Is there a gap in a qutrit chain with the moves 01 ↔ 02, 10 ↔ 11 and 12 ↔ 21?

Each site of an infinite chain has the states |0⟩, |1⟩, |2⟩, and H = Σhᵢ, where hᵢ acts on 2 consecutive sites as P₁ + P₂ + P₃ + P₄, with orthogonal projectors on
P₁: 2|01⟩ − 3|02⟩
P₂: 2|10⟩ − |11⟩
P₃: |12⟩ − 2|21⟩
P₄: the span of |20⟩, |22⟩
Bound Δ, the infimum of the positive spectrum over all finite defects and domain walls between zero-energy states.

All bounds are rounded outwards (lower ones down, upper ones up). The percentage width comes from the printed bounds, as does the percentage after “at least”, which is rounded down.

Up to period 3, the repeating pattern on which no term acts is 0.

Upper bounds. H maps a finite defect in such patterns only to other shapes and positions of it, and any positive level among these is at least Δ. A search of hundreds of defects for low levels gave this example:
- …000 10001 000… reaches more than 1000 shapes. Keeping 3, 10, 40, 200, 1000 of them, always adding the narrowest neighbour (widths up to 5, 5, 5, 6, 7), and minimizing ⟨H²⟩/⟨H⟩, which ignores zero modes, gives Δ ≤ 2.02, 1.58, 0.495, 0.458, 0.449.

On 3 sites, h₁+h₂ splits the strings on which it acts into connected classes:
001 002: [[4,−6], [−6,9]]/13, eigenvalues 0, 1
010 011 012 020 021 022: [[72,−26,0,−30,0,0], [−26,33,0,0,−30,0], [0,0,33,0,−26,−30], [−30,0,0,110,0,0], [0,−30,−26,0,97,0], [0,0,−30,0,0,110]]/65, characteristic polynomial (x − 1)(x − 2)(4225x⁴ − 16900x³ + 19825x² − 5850x + 356), eigenvalues 0.0822, 0.318, 1, 1.68, …
the 10 strings connected to 100: eigenvalues 0.000953, 0.0820, (5 − √5)/5, 0.603, …
122 212 221: [[6,−2,0], [−2,5,−2], [0,−2,9]]/5, eigenvalues 3/5, 7/5, 2
200: 1
201 202: [[17,−6], [−6,22]]/13, eigenvalues 1, 2
220 (and 1 more with this spectrum): 2

Lower bounds. Let εₘ be the least nonzero level of m consecutive terms with open ends. Terms more than 1 apart commute, so their products are ≥ 0, and ‖h‖ ≤ 1. Squaring the block and adding its translates, as Knabe did, then gives Δ ≥ (mεₘ − 1)/(m − 1), which no length below makes positive. More flexibly, a semidefinite program makes Σᵢⱼhᵢhⱼ/(m − |i − j|) − γΣhᵢ/m + Y⊗1 − 1⊗Y ≥ 0 on the block, where Y acts on the excited states of m − 1 terms, within each class of strings that they connect. Over all translates Y cancels and only distant products are missing, so H² ≥ γH and Δ ≥ γ.
m | largest matrix | εₘ ≥ | in the class of | unknowns in Y | γ | seconds
2 | 10 | 0.000953 | 100 | 5 | fails (≈ −0.78) | 0.02
3 | 36 | 0.0164 | 1000 | 89 | 0.0919 | 0.1
4 | 116 | 0.0382 | 10000 | 900 | 0.149 | 0.8
5 | 358 | 0.0622 | 100000 | 8706 | 0.202 | 113

What mattered at m = 4. Each version of that inequality is limited by a worst block state (uncertified), whose products at distance 0, 1, … add up to about the best γ, in units of its energy. With Y = 0 it has ≈0, ≈0, 50, 50% of its energy on successive terms, whereas Y forces equal shares.
version | % of its energy in the leading parts of h | products by distance | γ
Y = 0 | P₁: 50, P₄: 35, P₃: 14, P₂: 1 | 1.000, −1.224, ≈0, ≈0 | none
no products beyond distance 1 | P₁: 48, P₂: 26, P₃: 21, P₄: 5 | 1.000, −1.120 | none
full | P₁: 45, P₃: 35, P₂: 13, P₄: 7 | 1.000, −1.026, 0.148, 0.027 | 0.149

So 0.202 ≤ Δ ≤ 0.449, a width of 55% of the upper bound. The level ε₅ ≤ 0.0623, with 8, 28, 30, 25, 9% of its energy on successive terms, lies at least 69% below Δ: the ends put it inside the bulk gap.